Is there a bond in the 10mδ state of LiH³⁺?

An electron in ℝ³ has H = −½Δ − 3/r_A − 1/r_B in atomic units, with A and B fixed R apart. In ξ = (r_A+r_B)/R and η = (r_B−r_A)/R, the level that becomes 10m in the united atom, 10mδ, has axial angular momentum m = 2, no node in ξ and 7 nodes in η. With its energy E(R), does W = E + 3/R have a well, or dip under its limit at infinite R?

Bounds are rounded outwards (lower ones down, upper ones up), with the well's depth rounded down and distances after "good to" up. The percentage comes from the printed numbers.

The levels 3dδ, 4fδ, … differ only in η nodes and never cross. At large R the first 7 go to A's n = 3 to 8 and B's n = 3, so 10mδ ends at −1/18 on A (in a tie B's state is lower, as it feels the larger neighbour), with n = 9 and parabolic numbers n₁ = 0, n₂ = 6. There W ≈ −1/18 + 2/R − 27/R² − 612/R³ (uncertified), which repels at long range through the charges 1 and 2 of the fragments.

With E = −2p²/R², 2r_Ar_B(H−E) is the sum of X = −∂(ξ²−1)∂ + 4/(ξ²−1) + p²(ξ²−1) − 4Rξ on ξ > 1 and Y = −∂(1−η²)∂ + 4/(1−η²) + p²(1−η²) − 2Rη on |η| < 1. X's lowest eigenvalue α and Y's eighth β grow with p and cancel at the level, so 10mδ lies above a trial energy exactly when α + β > 0 there. On Laguerre and Legendre series, X and Y are diagonal plus a sum of squares. Dropping the squares beyond a cut gives exact floors under α and β, and zeroing the coefficients beyond it gives ceilings.
An uncertified scan of the curve suggests three distances, and their energies the trial value W = −0.0376, where p² = 1.5R + 0.0188R²:
R = 60, p² ≈ 157.68: α ≥ −194.61 and β ≥ 194.83, so α + β ≥ 0.22.
R = 65, p² ≈ 176.93: α ≤ −210.7 and β ≤ 210.5, so α + β ≤ −0.2.
R = 70, p² ≈ 197.12: α ≥ −226.91 and β ≥ 227.16, so α + β ≥ 0.25.
So W is under −0.0376 at 65 but above it at 60 and 70, and has a minimum between. Shorter cuts at N Laguerre and L Legendre terms show how many that takes:
N | L | W(60) ≥ | W(65) ≤ | W(70) ≥ | well? | time
2 | 13 | −0.05860 | −0.03455 | −0.07662 | undecided | 6 ms
2 | 15 | −0.05145 | −0.03653 | −0.05809 | undecided | 7 ms
3 | 17 | −0.03856 | −0.03750 | −0.03909 | undecided | 7 ms
3 | 19 | −0.03767 | −0.03772 | −0.03802 | undecided | 8 ms
3 | 21 | −0.03759 | −0.03774 | −0.03761 | yes | 8 ms
4 | 24 | −0.03748 | −0.03775 | −0.03750 | yes | 9 ms

Closer triples narrow it. W(64) is at least 2.1×10⁻⁵ under W(63) and 3.6×10⁻⁶ under W(65). W(64.4) is at least 1.8×10⁻⁷ under W(64.2) and 7.6×10⁻⁷ under W(64.6). W(64.34) is at least 3.4×10⁻⁹ under W(64.32) and 6.1×10⁻⁹ under W(64.36). So a minimum lies within 0.02 of 64.34, where W ≤ −0.03776.

Here are more enclosures along 10mδ. The kinetic energy T, and W's slope, which the virial theorem gives as −(W+T)/R from unrounded values, are uncertified.
R | E | W + 1/18 | T | slope
39 | [−0.0951, −0.0950] | [0.0373, 0.0375] | 0.0987 | −0.0021
51 | [−0.09266, −0.09265] | [0.02171, 0.02173] | 0.0700 | −0.00071
64 | [−0.08464, −0.08463] | [0.01779, 0.01781] | 0.0383 | −8.3×10⁻⁶
77.9 | [−0.07561, −0.07560] | [0.01845, 0.01847] | 0.0371 | −7×10⁻⁷
100 | [−0.06915, −0.06914] | [0.01640, 0.01642] | 0.0504 | −0.00011
160 | [−0.06305, −0.06304] | [0.01125, 0.01127] | 0.0541 | −6.1×10⁻⁵

To cover the gaps between these points, note that the product RE falls as R grows, with slope −T. So a floor under E at R keeps W ≥ −0.0383 inwards as far as (RE + 3)/(−0.0383):
E(77.9) ≥ −0.0757 gives RW ≥ −2.89703, good to 75.7.
E(75.7) ≥ −0.0768 gives RW ≥ −2.81376, good to 73.5.
E(73.5) ≥ −0.0781 gives RW ≥ −2.74035, good to 71.6.
E(71.6) ≥ −0.07928 gives RW ≥ −2.676448, good to 69.9.
E(69.9) ≥ −0.08043 gives RW ≥ −2.622057, good to 68.5.
E(68.5) ≥ −0.0814 gives RW ≥ −2.5759, good to 67.3.
E(67.3) ≥ −0.08226 gives RW ≥ −2.536098, good to 66.3.
E(66.3) ≥ −0.08297 gives RW ≥ −2.500911, good to 65.3.
E(65.3) ≥ −0.0837 gives RW ≥ −2.46561, good to 64.38.
E(64.38) ≥ −0.08436 gives RW ≥ −2.4310968, good to 63.48.
In all, 22 steps reach 0, the shortest 0.89 long at R = 63.5. W ≥ −0.03787 takes 52 steps (0.4 s). W ≥ −0.03778 takes 124 steps (1.0 s).

So the least W for R ≤ 77.9 is in [−0.03778, −0.03776], a gap of 3.0% of the depth 0.000664 that comes next. Leaving the well outwards costs at least 0.000664 hartree, as W(77.9) ≥ −0.037096. Its bottom is at least 0.017 above −1/18, so this well is only metastable.